Torsional levels of vinylphosphine

Let φ be the C–C–P–(lone pair) dihedral angle of vinylphosphine (SMILES C=CP). In cm⁻¹, on 2π-periodic functions,

H = −(d/dφ)F(d/dφ) + V, F = 6.01 − 0.27 cos φ,
V = 413 − 215 cos φ + 59 cos 2φ − 289 cos 3φ + 24 cos 4φ + 8 cos 5φ.

V was fitted to MP2/def2-TZVPP energies along a relaxed scan (rms error 2 cm⁻¹), and F to the inverse reduced moment of inertia; the rounded numbers define H. Let E₀ < E₁ < … be the levels whose states are even in φ. Bound the ground level E₀ and the spacings above it, and find what they prove about the shape of vinylphosphine. All claims are about this model, not about experiment.

Bounds, including derived ones, the tabulated min U and any figure marked "at least", are rounded outwards (lower ones down, upper ones up). Percentages come from the printed numbers.

Between 0° and 180°, V peaks at 65° (565.8) and 180° (992.0). The well at 0° has V = 0.00 and V″ = 1996.0, so its harmonic quantum is √(2·5.7400·1996.0) = 151.37 and its harmonic ground level 75.69. The well at 115° has V = 176.04 and V″ = 2812.7, so its harmonic quantum is √(2·6.1250·2812.7) = 185.62 and its harmonic ground level 268.85.

For any S(φ), Barta's inequality with exp S gives E₀ ≥ min U, where U = V − (FS′)′ − FS′². A cosine series S makes U a polynomial in cos φ, whose minimum is checked by Sturm's theorem.

S = 5 cos φ gives U ≈ 337.9 − 183.3 cos φ + 132.8 cos 2φ − 290.7 cos 3φ + 24.0 cos 4φ + 8.0 cos 5φ, with the minima 28.7 at 0° and 37.6 at 114°.

S = 5.93 cos φ + 1.7 cos 2φ gives a U with the minima 72.684 at 11° and 72.763 at 108°.

S = 5.445275 cos φ + 2.5289855 cos 2φ − 0.3053174 cos 3φ gives a U with the minima 73.548689 at 0°, 73.548686 at 19° and 73.548705 at 100°.

cosines in S | best min U found | distance to the upper bound 73.549338, relative to the zero-point energy 73.5 | time
1 | 28.7 | 61% | 70 ms
2 | 72.68 | 1.2% | 100 ms
3 | 73.54868 | 0.00090% | 200 ms

Excited levels need another argument. Keep cos mφ for m ≤ M. Within the omitted waves H ≥ 5.74m², and only the first 5 of them couple back, so a finite matrix bounds every level from below. That floor passes E₁ only from m ≈ √(264.4/5.74) = 6.8. The upper ends are Ritz values, and the results after this table use M = 20.

M | E₀ | E₁ | time
4 | [12, 98] | [99, 304] | 6 ms
8 | [73.0, 74.1] | [262.3, 265.2] | 9 ms
12 | [73.5485, 73.5513] | [264.380, 264.393] | 10 ms
16 | [73.549337, 73.549340] | [264.385586, 264.385632] | 10 ms
20 | [73.549337, 73.549338] | [264.385599, 264.385600] | 20 ms

In this table Barta's bound with 3 cosines is passed at M = 16. The lowest harmonic level, 75.69, is too high by at least 2.1.

With E₁ in [264.385599, 264.385600], the spacing E₁ − E₀ is 190.83 to 190.84. The same truncation works in the other sector, where the bounds are subtracted before rounding. Among sin mφ, the lowest level is 142.00 to 142.01 above E₀. E₀ is about 492.3 below the lowest peak, at 65°.

Which levels belong to the well at 115°? A Ritz vector's residual, over the certified distance to the neighbouring levels, bounds the error in any probability (Davis–Kahan), here by 5×10⁻⁵. The weights from 65° to 180°, with its symmetric images, are:

level | energy | weight
E₀ | [73.549337, 73.549338] | ≤ 0.001
E₁ | [264.385599, 264.385600] | ≥ 0.999

So E₁ is the first of these levels to lie mostly in that range, and it is below the well's rim, 565.8. That conformer of vinylphosphine is 190.83 to 190.84 cm⁻¹ above the ground level. Against the well at 0°, the minima alone would say 176.04, and the harmonic levels 193.16.

Gaps and ratios use the printed bounds unless stated. Intermediate decimals and uncertified values are each rounded from full precision, but the harmonic levels and the differences between wells use the printed ones.